A moment hierarchy for spins 1 on a polyhedron of 5 triangles, 7 pentagons and 5 hexagons

All 25 sites have spin s = 1. H = Σ J Sᵢ·Sⱼ over 40 bonds:
J = 1 on the path 1–2–…–25, 1–9, 1–15, 2–6, 3–17, 4–25, 5–23, 7–22, 8–10, 9–15, 10–12, 11–21, 12–14, 13–19, 14–16, 18–25, 20–24
It has 8.5×10¹¹ states and 10 site symmetries. Enclose its ground-state energy E₀.

Bounds are rounded outwards (lower ones down, upper ones up). Gaps and percentages come from the printed bounds.

Luttinger–Tisza. As a matrix, J + diag(μ) ⪰ 0 for μ = 2.08 on {1,8,11,13,16}, 2.79 on {2,7,17,19,21}, 2.44 on {3,6,18,20,22}, 2.1 on {4,5,23,24,25} and 1.89 on {9,10,12,14,15}. Then H + ½Σ μSᵢ² is a sum of squares, and E₀ ≥ −½Σ μ s(s+1) = −½(5×2.08×2 + 5×2.79×2 + 5×2.44×2 + 5×2.1×2 + 5×1.89×2) ≥ −56.500. With s² instead, unentangled states have ⟨H⟩ ≥ −28.250.

Or split H into solvable pieces and their symmetry images, and add up the minima. S(A) sums the spins on the sites A:
  S₂·S(1,3,6) ≥ −1×(3 + 1) = −4; likewise S₇·S(6,8,22), S₁₇·S(3,16,18), S₁₉·S(13,18,20) and S₂₁·S(11,20,22)
  0.5 S(1,9,15)² ≥ 0; likewise S(8,9,10)², S(10,11,12)², S(12,13,14)² and S(14,15,16)²
  0.5 S₄·S(3,5) ≥ −0.5×1×(2 + 1) = −1.5 [10 images]
Pairs in several pieces get their full J: 2×0.5 = 1 on 3–4, 4–5 (and pairs equivalent by symmetry). Subtract the squares' s(s+1) terms, 7.5×2 = 15. So E₀ ≥ −5×4 − 10×1.5 − 15 = −50. Luttinger–Tisza's optimum would make S₂·S(1,3,6) ≈ −5.6, below its minimum.

Singlets on 2–6, 3–4, 5–23, 7–22, 8–9, 10–12, 11–21, 13–19, 14–15, 16–17, 18–25, 20–24 give E₀ ≤ −12×2 = −24.

Matrix-product states of spin 1 keeping 10, 30, 100 and 300 multiplets (59 s) certify E₀ ≤ −35.792, −36.831, −37.324 and −37.460. From below, minimize ⟨H⟩ over moments that obey ⟨O†O⟩ ≥ 0 for O in a growing span of operators, and two commutator conditions that any ground state meets. Quadratics are Sᵢ·Sⱼ, Sᵢ×Sⱼ and the symmetric traceless tensors SᵢᵃSⱼᵇ (also with i = j). Gaps are relative to the best trial energy, −37.460:
  the identity and the 25 spins, which is Luttinger–Tisza with the best μ (40 moments, <0.1 s): E₀ ≥ −56.332, gap 50%
  + quadratics on the 40 bonds (420 moments, 0.2 s): E₀ ≥ −41.307, gap 10%
  + quadratics on 115 pairs within distance 2 (1969 moments, 5 s): E₀ ≥ −40.921, gap 9.2%
  + ⟨[H, Sᵢ·Sⱼ×Sₖ]⟩ = 0 on connected sites (1969 moments, 4 s): E₀ ≥ −40.904, gap 9.2%
  + ⟨[O†, [H, O]]⟩ ≥ 0 on bonds (1969 moments, 4 s): E₀ ≥ −40.690, gap 8.6%
So −1.6276 ≤ E₀/25 ≤ −1.4984. Entanglement gains at least −28.25 + 37.46 = 9.21, and the enclosure's width, 3.23, is 35% of that.

The quadratics gain 15.411 in reaching −40.921. That bound falls to −41.921 (6% of the gain lost) without Sᵢ·Sⱼ, falls to −49.730 (57% of the gain lost) without Sᵢ×Sⱼ and falls to −40.934 (under 1% of the gain lost) without the tensors.

Uncertified mean ⟨Sᵢ·Sⱼ⟩ in the last relaxation (trial state in brackets), for 75 of the 300 pairs:
  distance 1: −1.323 (−1.264) on 5 pairs like 1–2, −0.828 (−0.813) on 10 pairs like 1–9, −1.146 (−1.089) on 10 pairs like 2–3, −1.095 (−0.989) on 5 pairs like 3–4, −1.090 (−0.953) on 5 pairs like 4–5, −0.682 (−0.483) on 5 pairs like 9–10
  distance 2: 0.731 (0.693) on 10 pairs like 1–3
  distance 3: −0.287 (−0.231) on 10 pairs like 1–4
  distance 4: 0.420 (0.452) on 10 pairs like 1–18
  distance 5: 0.572 (0.447) on 5 pairs like 1–20
The pieces' gap of 33% arises as the trial state's unrounded correlations give S₂·S(1,3,6) ≈ −3.44 against −4, 0.5 S(1,9,15)² ≈ 0.89 against 0 and 0.5 S₄·S(3,5) ≈ −0.97 against −1.5.

With ⟨H⟩ at most the trial energy, quadratics and commutators certify that in any ground state ⟨Sᵢ·Sⱼ⟩, averaged over the 5 pairs like 9–10, is in [−1.297, 0.701], which leaves its sign open. Likewise S(S+1) ≤ 37.8, so the total spin is at most 5.